Ground state of 5 particles with the Riesz repulsion 1/r² on a cone

5 identical classical particles lie on the cone z = 4ρ, ρ ≤ 1 (ρ is the distance from the z axis). Each of the 10 pairs adds v = 1/r², with r the straight-line distance. Enclose the lowest energy E₀ over all configurations.

Bounds, including the cost of any other n, are rounded outwards (lower ones down, upper ones up) after allowing for numerical error, which can move even a round value. Gaps come from the printed bounds, and shares of the gap are rounded so that they add up.

The tangent in r² at r = 3.36 gives v ≥ 0.17715 − 0.007846r² (rounded outwards). All points lie in a ball of squared radius 289/64, so Σ_pairs r² ≤ 7225/64, and E₀ ≥ 0.88. A regular 5-gon at ρ = 1 has the distances 1.176, 1.902. Unrounded, they give v = 0.724, 0.276, so E₀ ≤ 5.01.

The best of 600 numerical descents (point group Cs), with its particles grouped by place on the meridian, and with distances and energies from the unrounded positions:
particles | ρ | z | azimuths φ (°) | nearest r | Σv within
1 | 0 | 0 | – | 1.816 | 0
1 | 0.441 | 1.762 | 180 | 1.816 | 0
3 | 1 | 4 | 0 119 241 | 1.72 | 1.000550
Pairs between rows add 0.303091 (1 with 2), 0.176471 (1 with 3), 0.487231 (2 with 3). The total, verified and rounded up, gives E₀ ≤ 1.96735.

Let K(x, x′) = Σ_m K_m(s, s′) cos m(φ − φ′), s being the place on the meridian. If each K_m is a positive semidefinite form in a few functions of s, then Σ_ij K, with i = j included, is a sum of squares. Subtracting it and sharing the one-body terms among the pairs gives E₀ ≥ 10 min [v − 2K(x, x′) + W(x) + W(x′)] with W = −K(x, x)/4. With functions adapted to the trial configuration above, a semidefinite program picks K at sampled positions, and the minimum is then bounded rigorously on small cells that cover all positions. Its dual, the relaxed optimum, is a pair distribution that no configuration need have. The table gives its (uncertified) particle count and mean z in zones cut midway between the rows above. Gaps are relative to 5a|v′(a)| = 3.38, with a = 1.72 the median nearest distance.
functions for m = 0, 1, … | relaxed optimum | lower bound | gap | seconds
3 1 | 1.03 at ≈0, 1.12 at 1.75, 2.85 at 3.99 | 1.823 | 4.3% | 3.9
5 2 | 1 at ≈0, 1 at 1.78, 3 at 4 | 1.96160 | 0.17% | 4.3
6 3 2 1 | 1 at ≈0, 1 at 1.77, 3 at 4 | 1.96595 | 0.041% | 4.6
8 6 4 2 1 | 1 at ≈0, 1 at 1.77, 3 at 4 | 1.96678 | 0.017% | 7.2
12 9 7 5 3 2 1 | 1 at ≈0, 1 at 1.77, 3 at 4 | 1.96685 | 0.015% | 4.8

Of the best kernel's gap of 0.00050 (with shares from unrounded values), 47% is the trial's Σ_ij K, led by m = 1 (21%), m = 2 (19%) and m = 5 (7%). Passing from sampled positions to whole cells loses 51%, and the rest is pairs above the minimum.

The number n of particles with z < 2.875 is 2 in the trial and 2 in the best kernel's relaxed optimum. Once n is fixed, pairs with two, one or no particles there can have separate minima. For n = 2 a new kernel gives 1 × (−0.00191669) + 6 × 0.21652584 + 3 × 0.2232604 ≥ 1.96701. One more kernel is made for n = 0 to 1 together and one for n = 3 to 5 together (23 s in all), and each n takes the best bound from any kernel, the earlier ones included:
n | E, at least
0 | 3.60400
1 | 2.40772
2 | 1.96701
3 | 2.13978
4 | 2.46830
5 | 2.75934
Every ground state thus has n = 2, and any other n costs at least 0.17 more. In all, 1.96701 ≤ E₀ ≤ 1.96735, a gap of 0.010% against the tangent's 32%.